Particular solutions in a notched heptagon

The vertices are A(0, 0), B(4, 0), C(2, 1), D(5, 1), E(3, 2), F(1, 2) and G(0, 1), anticlockwise. Enclose the lowest eigenvalues of the continuum −∇² with hard walls.

Bounds are rounded outwards (lower ones down, upper ones up), and the relative error ε is rounded up.

In polar coordinates about a corner, with θ = 0 on the next side and continuous across the polygon, write [ν] = J_ν(2.23r) sin νθ. If ν is a multiple of 180°/angle, this vanishes on both adjacent sides. The sum u of the terms below solves −∇²u = 2.23²u exactly, and is fitted to be small on the walls. Every fit starts from an accurate finite-element estimate of the level.

corner | angle | terms | r, θ at (1.2, 1) | value there
A | 90° | 0.65[2] | 1.562, 39.8° | 0.29452
B | 26.57° | −0.13[6.776] | 2.973, 6.9° | −0.02089
C | 333.43° | 0.96[0.540] − 0.14[1.080] − 0.24[1.620] + 0.34[2.159] + 0.15[2.699] − 0.47[3.239] + 0.05[3.779] | 0.8000, 180.0° | 0.75654
D | 26.57° | 0.36[6.776] | 3.800, 26.6° | 0
E | 153.43° | −0.01[1.173] − 0.45[2.346] − 0.51[3.519] | 2.059, 29.1° | −0.33204
F | 135° | 0.78[4/3] − 0.24[8/3] | 1.020, 56.3° | 0.37912
G | 135° | 0.02[4/3] + 0.3[8/3] | 1.200, 90.0° | −0.07507

side | u at its midpoint, corner by corner | proved bound on its size along the side
AB | 0.088 − 0.078 + 0.102 − 0.165 + 0.012 = −0.041 | 0.061
BC | −0.066 − 0.015 + 0.198 − 0.163 + 0.033 = −0.013 | 0.049
CD | −0.028 − 0.0001 + 0.110 − 0.126 + 0.077 ≈ 0.033 | 0.038
DE | 0.099 + 0.001 − 0.089 − 0.056 + 0.029 = −0.016 | 0.029
EF | −0.189 + 0.020 + 0.168 + 0.078 − 0.069 = 0.008 | 0.058
FG | 0.178 − 0.017 − 0.068 + 0.038 − 0.101 = 0.030 | 0.054
GA | −0.031 − 0.062 + 0.018 + 0.179 − 0.034 = 0.070 | 0.075

On the disc of radius 0.8 about (1.2, 1), the angular mean of u is 1.0022 J₀(2.23r), whose square integrates to 1.0022²π×0.8²(J₀² + J₁²), with J₀ = 0.3493 and J₁ = 0.5812 at the rim. So ‖u‖ ≥ 0.963. Then ε = (wall maximum)√area/‖u‖ ≤ 0.075√6.5/0.963 ≤ 0.20, and Moler–Payne puts a level between 2.23²/(1 ± ε), in [4.14, 6.22]. It is λ₁, since finite elements prove λ₂ ≥ 10.1. Longer sums, with the wavenumber refitted, give:

terms | relative error ε | lower | upper | time
24 | 0.11 | 4.52 | 5.65 | 0.5 s
32 | 0.011 | 5.01 | 5.14 | 0.5 s
40 | 0.0054 | 5.047 | 5.103 | 0.7 s
48 | 0.0011 | 5.069 | 5.081 | 0.7 s

With one corner left out and all 40 terms placed at the others, ε is useless without C (ν = 0.540), 0.043 without F (ν = 4/3), 0.033 without G (ν = 4/3), 0.0057 without B (ν = 6.776), 0.0054 without D (ν = 6.776), 0.0049 without E (ν = 1.173) and 0.0026 without A (ν = 2).

Higher levels are enclosed in the same way, and numbered by finite-element bounds on their neighbours.

level | the one before ≤ | the next ≥ | ε, 48 terms | enclosure
2 | 5.08 | 12.3 | 0.0028 | 10.326 to 10.385
3 | 10.4 | 13.3 | 0.0014 | 12.516 to 12.552
4 | 12.6 | 17.7 | 0.0031 | 13.488 to 13.573